The electric field gradient at Cl3 in tetrachloroethylene from energy bounds alone

Tetrachloroethylene, C₂Cl₄, has the SMILES ClC(Cl)=C(Cl)Cl, whose order numbers its heavy atoms. It is held planar, with these (y, z) in Å and their images under y → −y and z → −z: Cl1 (−1.45, 1.57), C2 (0, 0.67). Ĥ is the Coulomb Hamiltonian of 8 electrons (72 more are frozen) in 8 orbitals: 7b₂u² 2au² 7b₃g² 3b₃u² of Hartree–Fock (RHF) in cc-pVDZ, and the span of their 4 most occupied MP2 natural virtuals. Its rounded integrals define a finite-basis problem, not the continuum one. Energies are in mEh, with totals counted from E(RHF) = −1913.693 Eh. The Fock levels are 7b₂u −493, 2au −484, 7b₃g −450, 3b₃u −363, 3b₂g 175, 10ag 437, 9b₁u 570 and 8b₂u 809. Percentages are uncertified weights of vectors in excitations i → a of the RHF determinant (only the largest are listed).

ψ is the lowest of 252 ¹Ag states (in D₂h), and A is the electric field gradient at Cl3, Σq(3x² − r²)/r⁵ over all other charges q, about that nucleus, averaged over its D₂h images (in a.u.). Operators are projected on these states. Enclose ⟨A⟩ in ψ from the concavity of the lowest energy of Ĥ + λA, using a sharp floor under the second level and these trial states, found anew at each λ in fixed orbitals: Ritz vectors in the Hartree–Fock determinant's Krylov spaces. Bounds are rounded outwards. Widths are taken from the printed bounds; other table entries, intermediate steps and diagnostics use unrounded values.

As exceptions, the worked example's bounds on ⟨A⟩, its δ, each λ* and ratios quoted in the text come from the printed numbers. The Ritz bound U is rounded up, and Temple's L down.

Shell by shell, RHF gives −0.439 (nuclei and frozen electrons) + 2×0.668 (7b₂u) − 2×1.356 (2au) + 2×0.743 (7b₃g) − 2×0.704 (3b₃u) ≈ −1.74. A's spectrum lies between A₋ = −5.2 and A₊ = 5. With ψ as a trial state, the lowest ¹Ag level of Ĥ + λ(A + 1.74) obeys E₀(λ) ≤ E₀(0) + λ(⟨A⟩ + 1.74). So ⟨A⟩ is enclosed by a Ritz bound U ≥ E₀(0) and Temple's L = E − σ²/(β − E) ≤ E₀(±λ), where E and σ are a trial state's mean energy and spread. β is the second level (at λ = 0, 97% 3b₃u² → 3b₂g²) rounded down, and is proved by an untimed Cholesky factorization after lifting the lowest state. λ is in mEh per a.u.

Krylov 4 (4 functions) has U = −16.756. At λ = 50, L = −16.5160 − 13.104²/(649 + 16.5160) ≈ −16.775, so ⟨A⟩ ≥ −1.74 + (−16.775 + 16.756)/50 ≈ −1.741. At λ = −50, L = −17.9965 − 15.831²/(572 + 17.9965) ≈ −18.422, so ⟨A⟩ ≤ −1.74 + (−16.756 + 18.422)/50 ≈ −1.706.
λ | E | σ | β | L | ⟨A⟩
−200 | −27.268 | 27.1 | 448 | −28.812 | ≤ −1.679
−100 | −20.185 | 18.7 | 532 | −20.822 | ≤ −1.699
−50 | −17.996 | 15.8 | 572 | −18.422 | ≤ −1.706
−20 | −17.136 | 14.6 | 596 | −17.484 | ≤ −1.703
−10 | −16.926 | 14.3 | 603 | −17.256 | ≤ −1.690
0 | −16.756 | 14.0 | 611 | −17.070 | –
10 | −16.626 | 13.8 | 619 | −16.926 | ≥ −1.757
20 | −16.537 | 13.6 | 626 | −16.824 | ≥ −1.744
50 | −16.516 | 13.1 | 649 | −16.775 | ≥ −1.741
100 | −17.336 | 12.5 | 686 | −17.560 | ≥ −1.749
200 | −22.412 | 10.8 | 526 | −22.627 | ≥ −1.770

Summed over excited states, the uncertified curvature −E₀″(0) is χ = 2×0.101²/629 (97% 3b₃u² → 3b₂g²) + 2×0.445²/1103 (94% 7b₂u → 8b₂u) + 2×0.0788²/1432 (90% 7b₃g 3b₃u → 3b₂g 8b₂u) + … ≈ 0.000407. If the uncertainty δ = U − L(0) = 0.314 and χ stayed constant, ±λ would give a width of 2δ/λ + χλ, which is least, 0.032, at λ* = √(0.628/0.000407) ≈ 39. Of the actual 0.035, rounding aside, about 60% comes from curvature, 30% from the errors of L and the rest from the error of U. Upper bounds E cannot replace L: doing so at λ = ±1 would claim [−1.72521, −1.72481], and miss the true −1.72470.

For each trial space, trying round λ in a range set by λ*, the excitation gap and A's spread, and with the width in units of 0.0127, the distance from RHF's −1.7374 to the uncertified true −1.7247:
trial | dimension | ms each | δ | λ* | best λ tried | lower | upper | width
RHF | 1 | <0.1 | 26 | 360 | ±200 | −1.98 | −1.46 | 41
Krylov 2 | 2 | 0.2 | 5.9 | 170 | 100, −200 | −1.81 | −1.63 | 14
Krylov 4 | 4 | 0.3 | 0.31 | 39 | ±50 | −1.741 | −1.706 | 2.8
Krylov 6 | 6 | 0.5 | 0.0038 | 4.3 | ±5 | −1.7265 | −1.7228 | 0.29
Krylov 8 | 8 | 0.6 | 0.00010 | 0.70 | ±1 | −1.72501 | −1.72438 | 0.050

From Krylov 4 to Krylov 8, δ shrinks 3100-fold and the width 56-fold. The RHF value, −1.737365, is first excluded by Krylov 6, and Krylov 8 proves that correlation in this space raises ⟨A⟩ by 0.01235 to 0.01299 a.u. ⟨A⟩ is negative, as RHF is the first to prove. Of the uncertified shift, 0.0127, changes of occupation (chiefly 7b₂u −0.003, 7b₃g −0.003, 3b₃u −0.035, 3b₂g +0.035 and 10ag +0.003) supply 0.0138. The other −0.0011 is off-diagonal, A_pq times the density matrix, with its largest term from 7b₂u–8b₂u (2×0.325×(−0.00174) ≈ −0.0011).